Rotating before bounding: the Majorana–Hubbard model on a graph of six sites and eight bonds

The γᵢ are Hermitian, with γᵢγⱼ + γⱼγᵢ = 2δᵢⱼ, and act on 8 states, of both fermion parities. A string is a Hermitian product such as iγ₁γ₂, and squares to 1. Enclose the lowest eigenvalue E₀ of
  H = iγ₁γ₂ − iγ₁γ₃ + iγ₂γ₃ + iγ₂γ₄ − iγ₃γ₄ − iγ₃γ₅ + iγ₄γ₅ − iγ₄γ₆ − γ₁γ₂γ₃γ₄

Bounds, including intermediate ones, are rounded outwards (lower ones down, upper ones up). Percentages come from the rounded numbers as printed.

A sum Σ aP of mutually anticommuting strings squares to Σ a², so it is at least −√(Σ a²). Splitting the terms into such groups,
  iγ₁γ₂ − iγ₁γ₃ + iγ₂γ₃ ≥ −√(1 + 1 + 1) = −√3
  iγ₂γ₄ − iγ₃γ₄ + iγ₄γ₅ − iγ₄γ₆ ≥ −√(1 + 1 + 1 + 1) = −2
  −γ₁γ₂γ₃γ₄ − iγ₃γ₅ ≥ −√(1 + 1) = −√2
and E₀ ≥ −2 − √2 − √3 ≥ −5.1463.

A unitary U = exp(iθG/2) keeps the spectrum but changes this bound, so G and θ can be chosen to improve it. A string P that anticommutes with G becomes U†PU = cP + i·sPG, where c = cos θ and s = sin θ. G = iγ₂γ₃ with c = 0.6, s = −0.8 sends
  iγ₁γ₂ → (3i/5)γ₁γ₂ + (4i/5)γ₁γ₃, −iγ₁γ₃ → −(3i/5)γ₁γ₃ + (4i/5)γ₁γ₂, iγ₂γ₄ → (3i/5)γ₂γ₄ + (4i/5)γ₃γ₄, −iγ₃γ₄ → −(3i/5)γ₃γ₄ + (4i/5)γ₂γ₄, −iγ₃γ₅ → −(3i/5)γ₃γ₅ + (4i/5)γ₂γ₅
and gives H′ = (7i/5)γ₁γ₂ + (i/5)γ₁γ₃ + iγ₂γ₃ + (7i/5)γ₂γ₄ + (i/5)γ₃γ₄ − (3i/5)γ₃γ₅ + (4i/5)γ₂γ₅ + iγ₄γ₅ − iγ₄γ₆ − γ₁γ₂γ₃γ₄.

Grouping again,
  (7i/5)γ₁γ₂ + iγ₂γ₃ + (7i/5)γ₂γ₄ + (4i/5)γ₂γ₅ ≥ −2.358
  (i/5)γ₁γ₃ + (i/5)γ₃γ₄ − (3i/5)γ₃γ₅ ≥ −0.664
  −γ₁γ₂γ₃γ₄ + iγ₄γ₅ − iγ₄γ₆ ≥ −1.733
so E₀ ≥ −4.755.

For an upper bound, use the original H and start from the state with iγ₁γ₂ = −1, iγ₃γ₅ = iγ₄γ₆ = 1. Apply U in turn for
  G = iγ₃γ₆, c₁ = 21/29, s₁ = 20/29
  G = iγ₁γ₃, c₂ = 12/13, s₂ = −5/13
  G = iγ₁γ₅, c₃ = 12/13, s₃ = 5/13
  G = iγ₅γ₆, c₄ = 12/13, s₄ = 5/13
Only products of the fixed strings have nonzero means in the starting state, so ⟨iγ₁γ₂⟩ = −c₂c₃ = −144/169, ⟨iγ₁γ₃⟩ = c₁c₂s₃ = 1260/4901, ⟨iγ₂γ₃⟩ = s₂ = −5/13, ⟨iγ₂γ₄⟩ = 0, ⟨iγ₃γ₄⟩ = s₁c₂ = 240/377, ⟨iγ₃γ₅⟩ = c₁c₂c₃c₄ = 36288/63713, ⟨iγ₄γ₅⟩ = s₁s₂s₃c₄ − c₁s₄ = −23745/63713, ⟨iγ₄γ₆⟩ = c₁c₄ + s₁s₂s₃s₄ = 40088/63713, ⟨γ₁γ₂γ₃γ₄⟩ = s₁c₃ = 240/377. This gives ⟨H⟩ = −144/169 − 1260/4901 − 5/13 − 240/377 − 36288/63713 − 23745/63713 − 40088/63713 − 240/377 ≤ −4.3384.

Hence −4.755 ≤ E₀ ≤ −4.3384, a gap of 9.6% of the trial energy's depth below the spectrum's mean (at 0). Numerically (uncertified) E₀ ≈ −4.3993, so the lower bound has 85% of the slack.